A donor in a parabolic dot and a tilted magnetic field

The dot has frequency 0.5 along an axis at sin²θ = 0.5 to z, and 2 across it, and B = 1 lies along z. In effective atomic units and without spin, H = ½(p + A)² + 1.0625x² + 2y² + 1.0625z² − 1.875xz − 1/r, with A = (−½y, ½x, 0). Enclose E, the lowest level with even parity under inversion, in the 3D continuum.

Bounds, including intermediate ones, are rounded outwards (lower ones down, upper ones up). Gaps and percentages come from the printed numbers.

Expanded, H = H₀ − 1/r with H₀ = ½p² + 1.1875x² + 2.125y² + 1.0625z² − 1.875xz + ½L_z. Its normal modes have Ω⁶ − 9.25Ω⁴ + 20.125Ω² − 4 = 0, or Ω = 0.4697, 1.736 and 2.452. So its spectrum in the sector starts at E₀ ≈ 2.329.

By the diamagnetic inequality, 0.265(p + A)² − 1/r ≥ −0.5/0.53. The rest of H is at least 1.568, so E ≥ 0.624. Giving 0.26p² to the attraction puts its level n = 1 at −0.5/0.52. Then H₀ − 0.26p² has Ω⁶ − 4.7Ω⁴ + 4.5367Ω² − 0.17506 = 0, or Ω = 0.20063, 1.1362 and 1.8354, so it's at least 1.586. Together, E ≥ 0.624. From above, the trial function e^(−λr) with nℓ, m = 1s, 0 has ⟨H⟩ = 0.5λ² − λ + 4.375/λ², and λ = 2 gives E ≤ 1.094.

To prove E ≥ ε, show that H − ε has no negative eigenvalue. For a share t of the kinetic energy, write H − ε = [t(p² + λ²)/2 − 1/r] + W. The bracket is diagonal in the Sturmians, which are Coulomb functions with the common exponent λ and ⟨1/r⟩ = 1. Its entries are tλn − 1, with n = radial nodes + ℓ + 1, so only the first few are negative. If W ≥ 0, then W ≥ WP(PWP)⁻¹PW for any projector P (Aronszajn), and with P on a few Sturmians that leaves a finite matrix. For one function φ, with w = ⟨s, Wφ⟩ on each Sturmian s, the determinant changes sign, so that one negative eigenvalue is lifted, if ⟨φ, Wφ⟩ + Σw²/(tλn − 1) < 0. Sturmians left out of a table have w = 0.

Take t = 0.347, λ = 2.5 and ε = 0.781. Then H₀ − 0.1735p² has Ω⁶ − 6.21375Ω⁴ + 8.483Ω² − 0.7728 = 0, or Ω = 0.3131, 1.359 and 2.066, so it's at least 1.8690. That is at least ε + tλ²/2 = 1.865375, so W ≥ 0. For the single Sturmian φ with nℓ, m = 1s, 0, which L_z annihilates,
  Wφ = [1.6325/r − 3.906 + 1.1875x² + 2.125y² + 1.0625z² − 1.875xz]φ.
The table has each operator's element between s and φ at λ = 1. By scaling, w is their sum with the weights −3.906/2.5 = −1.5624, 1.1875/2.5³ = 0.076, 2.125/2.5³ = 0.136, 1.0625/2.5³ = 0.068 and −1.875/2.5³ = −0.12, plus 1.6325 for s = φ.
s (nℓ, m) | overlap | x² | y² | z² | xz | w | tλn − 1 | w²/(tλn − 1)
1s, 0 | 1 | 1 | 1 | 1 | 0 | 0.3501 | −0.1325 | −0.9251
2s, 0 | −√2/2 | −3√2/2 | −3√2/2 | −3√2/2 | 0 | 0.5108 | 0.735 | 0.3550
3s, 0 | 0 | √3 | √3 | √3 | 0 | 0.4850 | 1.6025 | 0.1468
3d, 2 | 0 | 3/2 | −3/2 | 0 | 0 | −0.09000 | 1.6025 | 0.005055
3d, 1 | 0 | 0 | 0 | 0 | −3/2 | 0.1800 | 1.6025 | 0.02022
3d, 0 | 0 | −√6/2 | −√6/2 | √6 | 0 | −0.09308 | 1.6025 | 0.005406
3d, −1 | 0 | 0 | 0 | 0 | 3/2 | −0.1800 | 1.6025 | 0.02022
3d, −2 | 0 | 3/2 | −3/2 | 0 | 0 | −0.09000 | 1.6025 | 0.005055
4s, 0 | 0 | −1/2 | −1/2 | −1/2 | 0 | −0.1400 | 2.47 | 0.007935
4d, 2 | 0 | −√6/4 | √6/4 | 0 | 0 | 0.03674 | 2.47 | 5.5e-4
4d, 1 | 0 | 0 | 0 | 0 | √6/4 | −0.07348 | 2.47 | 0.0022
4d, 0 | 0 | 1/2 | 1/2 | −1 | 0 | 0.03800 | 2.47 | 5.8e-4
4d, −1 | 0 | 0 | 0 | 0 | −√6/4 | 0.07348 | 2.47 | 0.0022
4d, −2 | 0 | −√6/4 | √6/4 | 0 | 0 | 0.03674 | 2.47 | 5.5e-4
The last column and ⟨φ, Wφ⟩ = 0.3501 add up to −0.0032 < 0. That lifts the bracket's only negative entry, so E ≥ 0.781.

Now P takes all Sturmians with n ≤ N. The upper bound is Rayleigh–Ritz's in the same shells, with its own λ, and both are checked in interval arithmetic.
N | functions | λ | t | lower | upper | gap/binding | seconds, given λ
1 | 1 | 2.4 | 0.366 | 0.781 | 1.10 | 0.21 | 0.03
2 | 2 | 3.5 | 0.207 | 0.799 | 0.94 | 0.094 | 0.03
3 | 8 | 2.5 | 0.34 | 0.813 | 0.850 | 0.025 | 0.02
5 | 29 | 3 | 0.26 | 0.8236 | 0.8280 | 0.0029 | 0.02
7 | 72 | 4 | 0.1626 | 0.82514 | 0.82563 | 3.3e-4 | 0.1
10 | 190 | 4 | 0.1626 | 0.8254066 | 0.825426 | 1.3e-5 | 0.6
14 | 504 | 5 | 0.1095 | 0.82541520 | 0.82541595 | 5.0e-7 | 8
With E₀ ≈ 2.329234037, the binding energy obeys 1.50381808 ≤ E₀ − E ≤ 1.50381884, and relative gaps use its lower end. The earlier lower bounds fall short of the best upper one by 13% (diamagnetic inequality), 13% (shared kinetic energy) and 3.0% (one-function projection). For a host like CdTe (mass 0.1, permittivity 10) the energy unit is 27.2 meV, so this level lies about 40.9 meV below E₀ at 23.5 T.

Keeping only the lowest angular momenta, at N = 10 and the same λ, with t searched afresh:
max ℓ | its weight in ψ at N = 14 (uncertified) | lower | upper
0 | 0.9708 | 0.812 | 0.905
2 | 0.0278 | 0.82461 | 0.8317
4 | 0.0013 | 0.825326 | 0.82602
6 | 9.1e-5 | 0.825399 | 0.825481

The best Ritz function's moments (uncertified), with the first trial's in brackets, are ⟨1/r⟩ ≈ 1.78 (2.00), ⟨x²⟩ ≈ 0.272 (0.250), ⟨y²⟩ ≈ 0.188 (0.250), ⟨z²⟩ ≈ 0.279 (0.250), ⟨xz⟩ ≈ 0.0842 (0) and ⟨L_z⟩ ≈ −0.0132 (0).

Varying B:
B | E₀ | binding at least | at most
0.35 | 2.260 | 1.4827 | 1.4828
0.7 | 2.289 | 1.4917 | 1.4918
1 | 2.329 | 1.5038 | 1.5039
1.4 | 2.402 | 1.5252 | 1.5253

The sector's lowest level of H + gz² is concave in g, and its slope is the mean ⟨z²⟩. So the chords between lower bounds at ±g and E ≤ 0.82541595 enclose that mean.
g | lower at g | lower at −g | mean ≥ | ≤
0.04 | 0.83646530 | 0.81410666 | 0.2762 | 0.2828
0.004 | 0.82653143 | 0.82429619 | 0.2788 | 0.2800
0.0004 | 0.82552692 | 0.82530323 | 0.2774 | 0.2818